Barta's bound for the XXZ model on a triangulated polyhedron with 16 vertices

For 16 spins 1/2, H = Σ (−SᵢˣSⱼˣ − SᵢʸSⱼʸ + 2 SᵢᶻSⱼᶻ) over 42 bonds: the path 1–2–…–16, 1–3, 1–8, 1–14, 2–5, 2–13, 2–14, 3–5, 3–7, 3–8, 4–6, 4–7, 5–11, 5–13, 6–9, 6–10, 6–11, 7–9, 8–14, 8–16, 9–12, 9–16, 10–12, 11–13, 12–15, 12–16, 13–15, 14–16. Bound the lowest energy E with total Sᶻ = 0, and the step from E to the lowest energy with Sᶻ = 1.

Bounds are rounded outwards (lower ones down, upper ones up) unless marked “about”, and the stars' minima are rounded down. Errors and the step's range come from the printed bounds.

Every exchange element is −1/2, though the graph has odd loops, so E ≥ min Hψ/ψ for any ψ > 0 on the 12,870 configurations with 8 spins down. If a counts antiparallel bonds, ψ = 1 has Hψ/ψ = 21 − 1.5a. As a is at most 28 and averages 42×2×8×8/(16×15) = 112/5, −21 ≤ E ≤ −12.600.

Take ψ = tᵃ with t = 1.27. Exchanging an antiparallel bond's spins adds −½t^(the change in a) to the diagonal energy. The worst configuration at each a:
a | configurations | down spins of the worst | Hψ/ψ
28 | 124 | {2,3,4,8,9,11,12,15} | −7 − ½(8 + 4t⁻¹ + 4t⁻² + 12t⁻³) ≥ −16.744
27 | 488 | {1,5,6,7,9,12,13,14} | −6 − ½(2t + 7 + 7t⁻¹ + 6t⁻² + 5t⁻³) ≥ −16.607
26 | 984 | {2,4,7,8,10,12,13,14} | −5 − ½(t² + 4t + 6 + 8t⁻¹ + 7t⁻²) ≥ −16.667
25 | 1440 | {2,3,4,8,9,10,12,15} | −4 − ½(2t³ + 4t² + 6 + 7t⁻¹ + t⁻² + 5t⁻³) ≥ −16.561
24 | 1746 | {1,3,6,7,8,11,12,15} | −3 − ½(2t³ + 3t² + 5t + 6 + 3t⁻¹ + 5t⁻²) ≥ −16.374
23 | 1928 | {2,3,7,8,9,11,12,13} | −2 − ½(2t³ + 6t² + 5t + 6 + 4t⁻¹) ≥ −16.637
22 | 1824 | {2,3,5,8,9,11,12,13} | −1 − ½(4t⁴ + 2t³ + 2t² + 4t + 4 + 4t⁻¹ + 2t⁻²) ≥ −16.599
21 | 1408 | {2,3,5,7,9,11,12,13} | −½(t⁶ + t⁵ + t⁴ + 2t³ + 5t² + 4t + 3 + 2t⁻¹ + 2t⁻²) ≥ −16.579
20 | 1040 | {1,2,3,5,9,11,12,13} | 1 − ½(t⁵ + 4t⁴ + 3t³ + 5t² + t + 1 + 2t⁻¹ + 2t⁻² + t⁻⁴) ≥ −15.695
19 | 720 | {1,3,7,8,9,10,12,15} | 2 − ½(t⁶ + 3t⁴ + 6t³ + 4t² + 2t + 1 + t⁻¹ + t⁻³) ≥ −15.779
18 | 496 | {1,2,3,7,8,9,10,12} | 3 − ½(t⁶ + 4t⁴ + 7t³ + 3t² + 2t + t⁻¹) ≥ −15.554
17 | 280 | {1,3,4,7,8,9,10,12} | 4 − ½(2t⁶ + t⁵ + 3t⁴ + 5t³ + 2t² + t + 2 + t⁻¹) ≥ −14.513
16 | 224 | {1,2,3,5,10,11,12,13} | 5 − ½(4t⁵ + 8t⁴ + 4t²) ≥ −15.240
15 | 48 | {3,4,6…10,12} | 6 − ½(t⁶ + 2t⁵ + 3t⁴ + 2t³ + 4t² + t + 2t⁻¹) ≥ −10.001
14 | 88 | {1…6,10,11} | 7 − ½(3t⁶ + 2t⁵ + 4t⁴ + 5t³) ≥ −12.922
13 | 24 | {1,3,4,6…10} | 8 − ½(2t⁶ + 4t⁵ + 5t⁴ + 2t³) ≥ −11.356
12 | 8 | {1…8} | 9 − ½(t⁶ + 4t⁵ + 2t⁴ + 2t³ + 3t²) ≥ −6.775
So E ≥ −16.744. Raising t worsens the row a = 23, and lowering it a = 28. Numerically, those values of a hold 7.6% and 9.8% of the true state's weight.

For comparison, a star of d bonds with Sᶻ = m has its lowest level at −Δ/4 − ½√((d+1)²/4 + (Δ² − 1)m²) if |m| ≤ (d − 1)/2, where Δ = 2 is the zz coupling. Its polarized states, at Δd/4, lie higher. H is half the sum of the stars of 4, 5 and 6 bonds around every site, with the minima −0.5 − ½√(2.5² + 3×1.5²), −0.5 − ½√(3² + 3×2²) and −0.5 − ½√(3.5² + 3×2.5²), so E ≥ ½(−4×2.303 − 4×2.792 − 8×3.284) = −23.326.

The eigenvector certifies −15.42140 ≤ E ≤ −15.42139. Barta's and Rayleigh's bounds, each optimized, with parameters counted after symmetry and errors relative to that upper end:
  tᵃ (1 parameter): −16.705 (8.3%) and −15.324 (0.63%)
  a factor per bond (7 parameters): −16.464 (6.8%) and −15.356 (0.42%)
  + pairs at distance 2 (18 parameters, 0.1 s): −16.117 (4.5%) and −15.408 (0.087%)
  + all pairs (19 parameters): −16.112 (4.5%) and −15.410 (0.074%)
Rayleigh's best t is about 1.342, and at its unrounded value Barta's bound is about −20.3.

With 7 spins down, such functions give [−15.66, −14.897]. So by them alone the step lies between −15.66 + 15.41 = −0.25 and −14.897 + 16.112 = 1.215, which doesn't even show its sign. That sector's eigenvector certifies [−14.91547, −14.91546], and the two eigenvectors narrow the difference to [0.50592, 0.50594].